Example 1. Bounds on the energy as Fe–Cl changes: FeCl⁻ (singlet), in 6-31G

FeCl⁻. Its nuclei are fixed at these points, in Å:
Fe 0 0 −0.862
Cl 0 0 1.318
We keep 16 electrons in 26 localized RHF/6-31G orbitals, and freeze 28 core electrons. They are 8 filled, 2 empty valence and 16 outer. We vary Fe–Cl, and find the orbitals anew at each point.

At each point H is the Hamiltonian in those orbitals, defined by its integrals rounded to doubles, and E₀ is its lowest singlet energy, in this finite basis and not the continuum. Energies are in millihartree, measured from −1721.62017 hartree. Hartree–Fock means the solution that our iterations reach, which need not be the lowest. Bounds are proved, rounding errors included, and other numbers are only computed. The bounds are rounded outwards, and the windows between them come from the printed numbers. A solve can stop short of its optimum, usually by under 0.1 millihartree, so two solves of the same program can differ slightly.

A lower bound L comes from a semidefinite program that writes H − L as a sum of squares, plus terms that vanish at this electron number and spin. The P, Q and G conditions supply the squares O†O in which O is a sum of terms a_p a_q (P), of terms a†_p a†_q (Q), or of terms a†_p a_q and a constant (G). The T2′ condition supplies (C + u)†(C + u) + (C + v)(C + v)†, whose three-body parts cancel. Here C is a sum of cubic terms a†_p a_q a_r, and u and v are sums of single annihilators. The T1 condition supplies C†C + CC† with C a sum of terms a_p a_q a_r. For a singlet, T1 and T2′ each split by the spin of C, into a doublet and a quartet part. The quartet part of T2′ has no u or v, so it is plain T2. The dual program minimizes the energy over one- and two-electron density matrices that give the vanishing terms a zero mean and no allowed square a negative one. No real state need have these relaxed density matrices. A square's mean is a quadratic form in its coefficients, so each condition says that this form's matrix has no negative eigenvalue. To write it, we normal-order the terms with respect to Hartree–Fock, and count distinct products of spin-orbital operators as orthonormal.

In the tables of lower bounds, each row adds its own conditions to P, Q and G. T2′ there means its doublet part. Some rows restrict the index triples pqr of C, but not u and v. Occupied means filled in Hartree–Fock, and outer orbitals are the empty ones beyond the valence shells. Before the bound comes the lowest eigenvalue of the added matrix at the relaxed density matrices of P, Q and G, in thousandths. A negative eigenvalue is a violation, and any above −0.05 is shown as 0. The charge is the net charge of Cl, from intrinsic atomic orbitals (built on a minimal ANO-RCC basis, with no 4p shell on Fe), with each outer orbital counted on its own atom.

Upper bounds come from selected-CI trial states of up to about a million determinants. For each state we try two or more choices of orbitals and starting point, suggested by a rough solve with the whole T2′ doublet, and keep the most promising. The number in brackets after each upper bound is the state's second-order perturbation correction, which estimates how far the bound is from the truth, unless the search has missed a lower state. Where a second-order correction has too many terms to sum, we estimate it from a random sample of them. After the rough solve, each solve starts near the trial state's density matrices or from an earlier solution, so a relaxed value that hardly affects the lower bound can stay too close to the trial state's.

To gauge the correlation, we look at some of the strongest pair excitations, which move both electrons of a filled orbital i to an empty one a. Each couples to Hartree–Fock by K = (ia|ia) and lies Δ above it, so mixing in that one alone changes the energy by Δ/2 − √(Δ²/4 + K²). We also test some standard approximations, for the same H, against the bounds, and round them towards the bounds. The Hartree–Fock and coupled-cluster equations have several solutions, and we give the ones that our iterations reach. Our Hartree–Fock solution need not be the lowest, and the approximations' errors depend on it. A leading U means that the method starts from unrestricted Hartree–Fock. Such a method mixes spins, so it may describe a lower state of another spin. We seek an unrestricted Hartree–Fock solution from ten random starts, go on with the most promising, and give it wherever it converges to more than 0.1 below the restricted one. We discard a search that doesn't converge, even if it has already gone far lower.

At 2.18 Å.
Hartree–Fock gives 0.0. Our unrestricted search doesn't converge to a solution more than 0.1 lower here, so we discard it, however low it has gone.
Pair excitations: d(Fe) → dxz(Fe) has K = 19 and Δ = 22, which give −11.0; dxy(Fe) → d′(Fe) has K = 26 and Δ = 74, which give −8.2.
Approximations: MP2 −132.5, CCSD −171.8, CCSD(T) −180.4.
The trial state has the natural occupations …, 1.78, 1.02, 1.00, 0.26, … and the charge −0.85, and gives E₀ ≤ −192.0 (−2.9).
conditions | T2′ triples | lowest eigenvalue | E₀ ≥ | window | relaxed charge
P, Q and G alone | 0 | – | −338.7 | 146.7 | −0.79
T2 quartet | – | −126.8 | −318.4 | 126.4 | −0.75
T2′ with p empty and q and r occupied, or the reverse | 3744 | −10.4 | −333.8 | 141.8 | −0.78
T2′ with q and r occupied | 1664 | −141.6 | −330.1 | 138.1 | −0.78
T2′ with no outer index | 1000 | −285.4 | −310.4 | 118.4 | −0.76
T2′ in full | 17576 | −306.6 | −227.6 | 35.6 | −0.82
Too high: MP2 by at least 59.5, CCSD by at least 20.2 and CCSD(T) by at least 11.6.

At 2.55 Å.
Hartree–Fock gives −16.5. Our unrestricted search doesn't converge to a solution more than 0.1 lower here, so we discard it, however low it has gone.
Pair excitations: d(Fe) → dxz(Fe) has K = 19 and Δ = 12, which give −13.9; dxy(Fe) → d′(Fe) has K = 25 and Δ = 65, which give −8.5.
Approximations: MP2 −144.8, CCSD −181.0, CCSD(T) −187.1.
The trial state has the natural occupations …, 1.64, 1.02, 1.00, 0.38, … and the charge −0.93, and gives E₀ ≤ −197.3 (−1.6).
conditions | T2′ triples | lowest eigenvalue | E₀ ≥ | window | relaxed charge
P, Q and G alone | 0 | – | −335.9 | 138.6 | −0.85
T2 quartet | – | −138.2 | −316.8 | 119.5 | −0.80
T2′ with p empty and q and r occupied, or the reverse | 3744 | −10.7 | −331.4 | 134.1 | −0.84
T2′ with q and r occupied | 1664 | −153.6 | −327.9 | 130.6 | −0.84
T2′ with no outer index | 1000 | −298.0 | −304.4 | 107.1 | −0.82
T2′ in full | 17576 | −310.6 | −229.5 | 32.2 | −0.88
Too high: MP2 by at least 52.5, CCSD by at least 16.3 and CCSD(T) by at least 10.2.

At 3.05 Å.
Hartree–Fock gives −9.1, and unrestricted −84.0 with ⟨S²⟩ = 1.93.
Pair excitations: d(Fe) → dxz(Fe) has K = 19 and Δ = 8, which give −15.4; dyz(Fe) → d′(Fe) has K = 24 and Δ = 55, which give −9.0.
Approximations: MP2 −135.2, CCSD −170.7, CCSD(T) −176.0, UMP2 −204.4. Our UCCSD iterations don't converge.
The trial state has the natural occupations …, 1.20, 1.07, 1.01, 0.91, … and the charge −0.98, and gives E₀ ≤ −184.7 (−1.2).
conditions | T2′ triples | lowest eigenvalue | E₀ ≥ | window | relaxed charge
P, Q and G alone | 0 | – | −316.7 | 132.0 | −0.87
T2 quartet | – | −132.4 | −298.5 | 113.8 | −0.81
T2′ with p empty and q and r occupied, or the reverse | 3744 | −9.1 | −312.9 | 128.2 | −0.86
T2′ with q and r occupied | 1664 | −143.9 | −309.7 | 125.0 | −0.86
T2′ with no outer index | 1000 | −300.0 | −283.2 | 98.5 | −0.84
T2′ in full | 17576 | −309.2 | −214.0 | 29.3 | −0.92
Too high: MP2 by at least 49.5, CCSD by at least 14.0 and CCSD(T) by at least 8.7. Between the bounds or within 0.1 of them: UMP2.

At 3.70 Å.
Hartree–Fock gives 3.5. Our unrestricted search doesn't converge to a solution more than 0.1 lower here, so we discard it, however low it has gone.
Pair excitations: d(Fe) → dxz(Fe) has K = 19 and Δ = 5, which give −16.7; dyz(Fe) → d′(Fe) has K = 24 and Δ = 55, which give −9.0.
Approximations: MP2 −121.4, CCSD −157.2, CCSD(T) −162.1.
The trial state has the natural occupations …, 1.21, 1.08, 1.01, 0.90, … and the charge −0.99, and gives E₀ ≤ −170.6 (−0.64).
conditions | T2′ triples | lowest eigenvalue | E₀ ≥ | window | relaxed charge
P, Q and G alone | 0 | – | −300.2 | 129.6 | −0.83
T2 quartet | – | −116.2 | −284.0 | 113.4 | −0.74
T2′ with p empty and q and r occupied, or the reverse | 3744 | −7.1 | −297.3 | 126.7 | −0.82
T2′ with q and r occupied | 1664 | −126.9 | −294.4 | 123.8 | −0.82
T2′ with no outer index | 1000 | −283.7 | −266.1 | 95.5 | −0.80
T2′ in full | 17576 | −291.7 | −199.9 | 29.3 | −0.86
Too high: MP2 by at least 49.2, CCSD by at least 13.4 and CCSD(T) by at least 8.5.

At 4.50 Å.
Hartree–Fock gives 11.9. Our unrestricted search doesn't converge to a solution more than 0.1 lower here, so we discard it, however low it has gone.
Pair excitations: d(Fe) → dxz(Fe) has K = 19 and Δ = 5, which give −16.7; dyz(Fe) → d′(Fe) has K = 25 and Δ = 56, which give −9.5.
Approximations: MP2 −112.4, CCSD −148.6, CCSD(T) −153.5.
The trial state has the natural occupations …, 1.13, 1.11, 1.04, 0.86, … and the charge −1.00, and gives E₀ ≤ −161.7 (−0.66).
conditions | T2′ triples | lowest eigenvalue | E₀ ≥ | window | relaxed charge
P, Q and G alone | 0 | – | −294.3 | 132.6 | −0.78
T2 quartet | – | −100.8 | −279.3 | 117.6 | −0.71
T2′ with p empty and q and r occupied, or the reverse | 3744 | −5.2 | −292.0 | 130.3 | −0.77
T2′ with q and r occupied | 1664 | −118.0 | −289.3 | 127.6 | −0.77
T2′ with no outer index | 1000 | −271.8 | −260.7 | 99.0 | −0.74
T2′ in full | 17576 | −278.9 | −195.2 | 33.5 | −0.81
Too high: MP2 by at least 49.3, CCSD by at least 13.1 and CCSD(T) by at least 8.2.

At 5.50 Å.
Hartree–Fock gives 16.9, and unrestricted −57.6 with ⟨S²⟩ = 1.92.
Pair excitations: d(Fe) → dxz(Fe) has K = 19 and Δ = 5, which give −16.7; dyz(Fe) → d′(Fe) has K = 25 and Δ = 56, which give −9.5.
Approximations: MP2 −107.0, CCSD −143.5, CCSD(T) −148.3, UMP2 −175.9. Our UCCSD iterations don't converge.
The trial state has the natural occupations …, 1.13, 1.10, 1.07, 0.85, … and the charge −1.00, and gives E₀ ≤ −156.6 (−0.37).
conditions | T2′ triples | lowest eigenvalue | E₀ ≥ | window | relaxed charge
P, Q and G alone | 0 | – | −293.3 | 136.7 | −0.75
T2 quartet | – | −101.3 | −278.8 | 122.2 | −0.69
T2′ with p empty and q and r occupied, or the reverse | 3744 | −4.7 | −291.3 | 134.7 | −0.74
T2′ with q and r occupied | 1664 | −130.6 | −288.7 | 132.1 | −0.74
T2′ with no outer index | 1000 | −273.2 | −260.2 | 103.6 | −0.71
T2′ in full | 17576 | −279.6 | −194.5 | 37.9 | −0.77
Too high: MP2 by at least 49.6, CCSD by at least 13.1 and CCSD(T) by at least 8.3. Between the bounds or within 0.1 of them: UMP2.

The best bounds put the energy relative to 2.18 Å in these intervals.
point | at least | at most
2.55 Å | −37.5 | 30.3
3.05 Å | −22.0 | 42.9
3.70 Å | −7.9 | 57.0
4.50 Å | −3.2 | 65.9
5.50 Å | −2.5 | 71.0
They prove that the lowest of these points is 2.18 Å, 2.55 Å, 3.05 Å or 3.70 Å, but don't decide which.

Example 2. Bounds on the energy as the distance changes: Cl₂ at 2.02 Å (singlet), in 6-31G

The definitions and methods carry over from above, with every symbol now referring to this example.

Cl₂, with its nuclei 2.02 Å apart along z. We keep 14 electrons in 16 localized RHF/6-31G orbitals, and freeze 20 core electrons. They are 7 filled, 1 empty valence and 8 outer. We vary the distance, and find the orbitals anew at each point.

Energies are in millihartree, measured from −918.86590 hartree.

In the tables of lower bounds, each row adds its own conditions to P, Q and G. Before the bound comes the lowest eigenvalue of the added matrix at the relaxed density matrices of P, Q and G (in the last row, of T1 and the T2 quartet at those of T2′), in thousandths.

Our Hartree–Fock solution need not be the lowest, and the approximations' errors depend on it.

At 1.77 Å.
Hartree–Fock gives 75.6.
Pair excitations: σ(Cl1–Cl2) → σ*(Cl1–Cl2) has K = 123 and Δ = 1565, which give −9.6; py(Cl1) → outer py(Cl1) has K = 71 and Δ = 1675, which give −3.0.
Approximations: MP2 −2.2, CCSD −13.8, CCSD(T) −14.9.
The trial state has the natural occupations …, 1.99, 1.96, 0.04, 0.01, …, and gives E₀ ≤ −15.0 (0.00).
conditions | T2′ triples | lowest eigenvalue | E₀ ≥ | window
P, Q and G alone | 0 | – | −36.0 | 21.0
T2 quartet | – | −3.8 | −26.6 | 11.6
T2′ with p empty and q and r occupied, or the reverse | 1008 | −7.1 | −25.5 | 10.5
T2′ with q and r occupied | 784 | −7.3 | −27.9 | 12.9
T2′ with no outer index | 512 | −3.7 | −35.6 | 20.6
T2′ in full | 4096 | −13.6 | −15.5 | 0.5
T2′, T1 and the T2 quartet | – | 0 | −15.5 | 0.5
Too high: MP2 by at least 12.8, CCSD by at least 1.2 and CCSD(T) by at least 0.1.

At 2.02 Å.
Hartree–Fock gives 0.0.
Pair excitations: σ(Cl1–Cl2) → σ*(Cl1–Cl2) has K = 133 and Δ = 978, which give −17.8; py(Cl2) → outer py(Cl2) has K = 71 and Δ = 1657, which give −3.0.
Approximations: MP2 −88.6, CCSD −101.7, CCSD(T) −103.1.
The trial state has the natural occupations …, 1.98, 1.93, 0.07, 0.01, …, and gives E₀ ≤ −103.5 (0.00).
conditions | T2′ triples | lowest eigenvalue | E₀ ≥ | window
P, Q and G alone | 0 | – | −125.2 | 21.7
T2 quartet | – | −3.4 | −116.5 | 13.0
T2′ with p empty and q and r occupied, or the reverse | 1008 | −6.6 | −116.1 | 12.6
T2′ with q and r occupied | 784 | −5.3 | −117.4 | 13.9
T2′ with no outer index | 512 | −3.5 | −125.0 | 21.5
T2′ in full | 4096 | −12.9 | −104.1 | 0.6
T2′, T1 and the T2 quartet | – | 0 | −104.1 | 0.6
Too high: MP2 by at least 14.9, CCSD by at least 1.8 and CCSD(T) by at least 0.4.

At 2.35 Å.
Hartree–Fock gives 1.9, and unrestricted −11.5 with ⟨S²⟩ = 0.52.
Pair excitations: σ(Cl1–Cl2) → σ*(Cl1–Cl2) has K = 142 and Δ = 544, which give −34.8; py(Cl1) → outer py(Cl1) has K = 72 and Δ = 1637, which give −3.2.
Approximations: MP2 −99.6, CCSD −116.7, CCSD(T) −118.9, UMP2 −79.8, UCCSD −116.5, UCCSD(T) −118.7.
The trial state has the natural occupations …, 1.98, 1.85, 0.15, 0.01, …, and gives E₀ ≤ −119.6 (0.00).
conditions | T2′ triples | lowest eigenvalue | E₀ ≥ | window
P, Q and G alone | 0 | – | −143.0 | 23.4
T2 quartet | – | −3.5 | −134.5 | 14.9
T2′ with p empty and q and r occupied, or the reverse | 1008 | −7.3 | −135.5 | 15.9
T2′ with q and r occupied | 784 | −4.5 | −135.6 | 16.0
T2′ with no outer index | 512 | −2.7 | −142.8 | 23.2
T2′ in full | 4096 | −13.0 | −120.3 | 0.7
T2′, T1 and the T2 quartet | – | −0.1 | −120.3 | 0.7
Too high: MP2 by at least 20.0, CCSD by at least 2.9, CCSD(T) by at least 0.7, UMP2 by at least 39.8, UCCSD by at least 3.1 and UCCSD(T) by at least 0.9.

At 2.80 Å.
Hartree–Fock gives 52.1, and unrestricted −17.1 with ⟨S²⟩ = 0.89.
Pair excitations: σ(Cl1–Cl2) → σ*(Cl1–Cl2) has K = 154 and Δ = 264, which give −70.8; px(Cl2) → outer px(Cl2) has K = 72 and Δ = 1621, which give −3.2.
Approximations: MP2 −68.4, CCSD −94.6, CCSD(T) −99.2, UMP2 −71.5, UCCSD −94.7, UCCSD(T) −98.6.
The trial state has the natural occupations …, 1.98, 1.64, 0.36, 0.01, …, and gives E₀ ≤ −100.0 (−0.02).
conditions | T2′ triples | lowest eigenvalue | E₀ ≥ | window
P, Q and G alone | 0 | – | −124.7 | 24.7
T2 quartet | – | −3.8 | −116.5 | 16.5
T2′ with p empty and q and r occupied, or the reverse | 1008 | −5.6 | −120.2 | 20.2
T2′ with q and r occupied | 784 | −5.1 | −119.1 | 19.1
T2′ with no outer index | 512 | −1.7 | −124.4 | 24.4
T2′ in full | 4096 | −16.0 | −101.0 | 1.0
T2′, T1 and the T2 quartet | – | −1.1 | −100.8 | 0.8
Too high: MP2 by at least 31.6, CCSD by at least 5.4, CCSD(T) by at least 0.8, UMP2 by at least 28.5, UCCSD by at least 5.3 and UCCSD(T) by at least 1.4.

At 3.35 Å.
Hartree–Fock gives 109.9. Our unrestricted search doesn't converge to a solution more than 0.1 lower here, so we discard it, however low it has gone.
Pair excitations: σ(Cl1–Cl2) → σ*(Cl1–Cl2) has K = 169 and Δ = 117, which give −120.3; px(Cl2) → outer px(Cl2) has K = 72 and Δ = 1610, which give −3.2.
Approximations: MP2 −40.5, CCSD −77.0, CCSD(T) −86.3.
The trial state has the natural occupations …, 1.98, 1.34, 0.69, 0.01, …, and gives E₀ ≤ −85.3 (−0.01).
conditions | T2′ triples | lowest eigenvalue | E₀ ≥ | window
P, Q and G alone | 0 | – | −110.7 | 25.4
T2 quartet | – | −3.8 | −103.3 | 18.0
T2′ with p empty and q and r occupied, or the reverse | 1008 | −3.4 | −109.0 | 23.7
T2′ with q and r occupied | 784 | −5.5 | −107.4 | 22.1
T2′ with no outer index | 512 | −2.2 | −110.5 | 25.2
T2′ in full | 4096 | −16.7 | −87.4 | 2.1
T2′, T1 and the T2 quartet | – | −1.5 | −86.4 | 1.1
Too high: MP2 by at least 44.8 and CCSD by at least 8.3. Between the bounds or within 0.1 of them: CCSD(T).

At 4.05 Å.
Hartree–Fock gives 155.2, and unrestricted −19.4 with ⟨S²⟩ = 1.00.
Pair excitations: σ(Cl1–Cl2) → σ*(Cl1–Cl2) has K = 187 and Δ = 43, which give −166.7; py(Cl2) → outer py(Cl2) has K = 72 and Δ = 1604, which give −3.2.
Approximations: MP2 −43.6, CCSD −72.3, CCSD(T) −86.3, UMP2 −70.1, UCCSD −80.8, UCCSD(T) −81.4.
The trial state has the natural occupations …, 1.52, 1.47, 1.47, 0.01, …, and gives E₀ ≤ −82.3 (−0.01).
conditions | T2′ triples | lowest eigenvalue | E₀ ≥ | window
P, Q and G alone | 0 | – | −107.7 | 25.4
T2 quartet | – | −4.6 | −101.1 | 18.8
T2′ with p empty and q and r occupied, or the reverse | 1008 | −2.4 | −106.4 | 24.1
T2′ with q and r occupied | 784 | −2.8 | −104.8 | 22.5
T2′ with no outer index | 512 | −1.4 | −107.6 | 25.3
T2′ in full | 4096 | −11.9 | −85.6 | 3.3
T2′, T1 and the T2 quartet | – | −3.0 | −84.2 | 1.9
Too low: CCSD(T) by at least 2.1. Too high: MP2 by at least 38.7, CCSD by at least 10.0, UMP2 by at least 12.2, UCCSD by at least 1.5 and UCCSD(T) by at least 0.9.

At 4.95 Å.
Hartree–Fock gives 183.2, and unrestricted −19.7 with ⟨S²⟩ = 1.00.
Pair excitations: σ(Cl1–Cl2) → σ*(Cl1–Cl2) has K = 203 and Δ = 13, which give −196.6; px(Cl2) → outer px(Cl2) has K = 72 and Δ = 1600, which give −3.2.
Approximations: MP2 −83.5, CCSD −72.0, CCSD(T) −88.3, UMP2 −70.3, UCCSD −81.0, UCCSD(T) −81.6.
The trial state has the natural occupations …, 1.51, 1.48, 1.48, 0.01, …, and gives E₀ ≤ −81.9 (0.00).
conditions | T2′ triples | lowest eigenvalue | E₀ ≥ | window
P, Q and G alone | 0 | – | −106.5 | 24.6
T2 quartet | – | −3.8 | −100.2 | 18.3
T2′ with p empty and q and r occupied, or the reverse | 1008 | −2.1 | −105.4 | 23.5
T2′ with q and r occupied | 784 | −2.7 | −103.7 | 21.8
T2′ with no outer index | 512 | −1.1 | −106.5 | 24.6
T2′ in full | 4096 | −10.6 | −85.3 | 3.4
T2′, T1 and the T2 quartet | – | −2.5 | −83.8 | 1.9
Too low: CCSD(T) by at least 4.5. Too high: CCSD by at least 9.9, UMP2 by at least 11.6, UCCSD by at least 0.9 and UCCSD(T) by at least 0.3. Between the bounds or within 0.1 of them: MP2.

The best bounds put the energy relative to 2.02 Å in these intervals.
point | at least | at most
1.77 Å | 88.0 | 89.1
2.35 Å | −16.8 | −15.5
2.80 Å | 2.7 | 4.1
3.35 Å | 17.1 | 18.8
4.05 Å | 19.3 | 21.8
4.95 Å | 19.7 | 22.2
They prove that 2.35 Å is the lowest of these points.

Example 3. Bounds on the energy as C–H6 changes: methyl hypochlorite, in 6-31G

The definitions and methods carry over from above, with every symbol now referring to this example.

Methyl hypochlorite (CH₃ClO, SMILES COCl). Its nuclei are fixed at these points, in Å:
C −0.021 −0.271 1.521
O 0.031 0.635 0.457
Cl −0.001 −0.119 −1.073
H4 −0.947 −0.854 1.52
H5 0.008 0.364 2.407
H6 0.841 −0.946 1.528
We keep 20 electrons in 30 localized RHF/6-31G orbitals, and freeze 14 core electrons. They are 10 filled, 5 empty valence and 15 outer. We vary C–H6, and find the orbitals anew at each point.

Energies are in millihartree, measured from −573.79909 hartree.

In the tables of lower bounds, each row adds its own conditions to P, Q and G. Before the bound comes the lowest eigenvalue of the added matrix at the relaxed density matrices of P, Q and G, in thousandths.

Our Hartree–Fock solution need not be the lowest, and the approximations' errors depend on it.

At 1.09 Å.
Hartree–Fock gives 0.0.
Pair excitations: σ(O–Cl) → σ*(O–Cl) has K = 177 and Δ = 1210, which give −25.4; σ(C–H6) → σ*(C–H6) has K = 158 and Δ = 1700, which give −14.6.
Approximations: MP2 −260.0, CCSD −282.9, CCSD(T) −288.7.
The trial state has the natural occupations …, 1.96, 1.93, 0.07, 0.03, …, and gives E₀ ≤ −286.3 (−3.6).
conditions | T2′ triples | lowest eigenvalue | E₀ ≥ | window
P, Q and G alone | 0 | – | −371.9 | 85.6
T2 quartet | – | −9.0 | −342.8 | 56.5
T2′ with at least one index occupied | 19000 | −30.5 | −294.7 | 8.4
T2′ in full | 27000 | −31.3 | −292.2 | 5.9
Too high: MP2 by at least 26.3 and CCSD by at least 3.4. Between the bounds or within 0.1 of them: CCSD(T).

At 1.25 Å, where the nuclei that differ from the full geometry above are at H6 0.962 −1.042 1.528.
Hartree–Fock gives 14.0.
Pair excitations: σ(O–Cl) → σ*(O–Cl) has K = 177 and Δ = 1211, which give −25.3; σ(C–H6) → σ*(C–H6) has K = 160 and Δ = 1341, which give −18.8.
Approximations: MP2 −249.9, CCSD −273.6, CCSD(T) −279.7.
The trial state has the natural occupations …, 1.96, 1.93, 0.07, 0.04, …, and gives E₀ ≤ −277.2 (−3.7).
conditions | T2′ triples | lowest eigenvalue | E₀ ≥ | window
P, Q and G alone | 0 | – | −364.4 | 87.2
T2 quartet | – | −10.2 | −335.0 | 57.8
T2′ with at least one index occupied | 19000 | −33.2 | −286.0 | 8.8
T2′ in full | 27000 | −33.7 | −283.3 | 6.1
Too high: MP2 by at least 27.3 and CCSD by at least 3.6. Between the bounds or within 0.1 of them: CCSD(T).

At 1.50 Å, where the nuclei that differ from the full geometry above are at H6 1.159 −1.197 1.53.
Hartree–Fock gives 58.4.
Pair excitations: σ(C–H6) → σ*(C–H6) has K = 162 and Δ = 936, which give −27.2; σ(O–Cl) → σ*(O–Cl) has K = 177 and Δ = 1213, which give −25.3.
Approximations: MP2 −212.0, CCSD −237.9, CCSD(T) −244.8.
The trial state has the natural occupations …, 1.93, 1.93, 0.07, 0.07, …, and gives E₀ ≤ −242.0 (−4.2).
conditions | T2′ triples | lowest eigenvalue | E₀ ≥ | window
P, Q and G alone | 0 | – | −332.0 | 90.0
T2 quartet | – | −11.2 | −302.3 | 60.3
T2′ with at least one index occupied | 19000 | −37.4 | −251.8 | 9.8
T2′ in full | 27000 | −38.1 | −248.8 | 6.8
Too high: MP2 by at least 30.0 and CCSD by at least 4.1. Between the bounds or within 0.1 of them: CCSD(T).

At 1.80 Å, where the nuclei that differ from the full geometry above are at H6 1.396 −1.382 1.532.
Hartree–Fock gives 115.7, and unrestricted 108.8 with ⟨S²⟩ = 0.39.
Pair excitations: σ(C–H6) → σ*(C–H6) has K = 162 and Δ = 639, which give −38.7; σ(O–Cl) → σ*(O–Cl) has K = 176 and Δ = 1216, which give −25.0.
Approximations: MP2 −163.6, CCSD −193.9, CCSD(T) −202.4, UMP2 −149.9, UCCSD −193.3, UCCSD(T) −201.6.
The trial state has the natural occupations …, 1.93, 1.87, 0.13, 0.07, …, and gives E₀ ≤ −199.2 (−4.9).
conditions | T2′ triples | lowest eigenvalue | E₀ ≥ | window
P, Q and G alone | 0 | – | −292.7 | 93.5
T2 quartet | – | −12.1 | −262.7 | 63.5
T2′ with at least one index occupied | 19000 | −41.2 | −210.5 | 11.3
T2′ in full | 27000 | −43.1 | −207.0 | 7.8
Too high: MP2 by at least 35.6, CCSD by at least 5.3, UMP2 by at least 49.3 and UCCSD by at least 5.9. Between the bounds or within 0.1 of them: CCSD(T) and UCCSD(T).

At 2.20 Å, where the nuclei that differ from the full geometry above are at H6 1.71 −1.628 1.534.
Hartree–Fock gives 181.7, and unrestricted 131.8 with ⟨S²⟩ = 0.82.
Pair excitations: σ(C–H6) → σ*(C–H6) has K = 165 and Δ = 421, which give −57.0; σ(O–Cl) → σ*(O–Cl) has K = 176 and Δ = 1221, which give −24.9.
Approximations: MP2 −112.0, CCSD −150.6, CCSD(T) −163.0, UMP2 −114.5, UCCSD −149.7, UCCSD(T) −159.8.
The trial state has the natural occupations …, 1.93, 1.72, 0.29, 0.07, …, and gives E₀ ≤ −158.8 (−5.7).
conditions | T2′ triples | lowest eigenvalue | E₀ ≥ | window
P, Q and G alone | 0 | – | −256.6 | 97.8
T2 quartet | – | −16.4 | −226.4 | 67.6
T2′ with at least one index occupied | 19000 | −44.2 | −172.5 | 13.7
T2′ in full | 27000 | −47.8 | −168.0 | 9.2
Too high: MP2 by at least 46.8, CCSD by at least 8.2, UMP2 by at least 44.3 and UCCSD by at least 9.1. Between the bounds or within 0.1 of them: CCSD(T) and UCCSD(T).

At 2.65 Å, where the nuclei that differ from the full geometry above are at H6 2.065 −1.905 1.536.
Hartree–Fock gives 239.7, and unrestricted 138.0 with ⟨S²⟩ = 0.96.
Pair excitations: σ(C–H6) → σ*(C–H6) has K = 172 and Δ = 295, which give −79.1; σ(O–Cl) → σ*(O–Cl) has K = 175 and Δ = 1226, which give −24.5.
Approximations: MP2 −74.2, CCSD −123.6, CCSD(T) −143.3, UMP2 −105.2, UCCSD −129.3, UCCSD(T) −136.4.
The trial state has the natural occupations …, 1.93, 1.48, 0.52, 0.07, …, and gives E₀ ≤ −135.8 (−6.6).
conditions | T2′ triples | lowest eigenvalue | E₀ ≥ | window
P, Q and G alone | 0 | – | −236.4 | 100.6
T2 quartet | – | −21.8 | −206.2 | 70.4
T2′ with at least one index occupied | 19000 | −47.1 | −151.7 | 15.9
T2′ in full | 27000 | −50.3 | −146.4 | 10.6
Too high: MP2 by at least 61.6, CCSD by at least 12.2, UMP2 by at least 30.6 and UCCSD by at least 6.5. Between the bounds or within 0.1 of them: CCSD(T) and UCCSD(T).

The best bounds put the energy relative to 1.09 Å in these intervals.
point | at least | at most
1.25 Å | 3.0 | 15.0
1.50 Å | 37.5 | 50.2
1.80 Å | 79.3 | 93.0
2.20 Å | 118.3 | 133.4
2.65 Å | 139.9 | 156.4
They prove that 1.09 Å is the lowest of these points.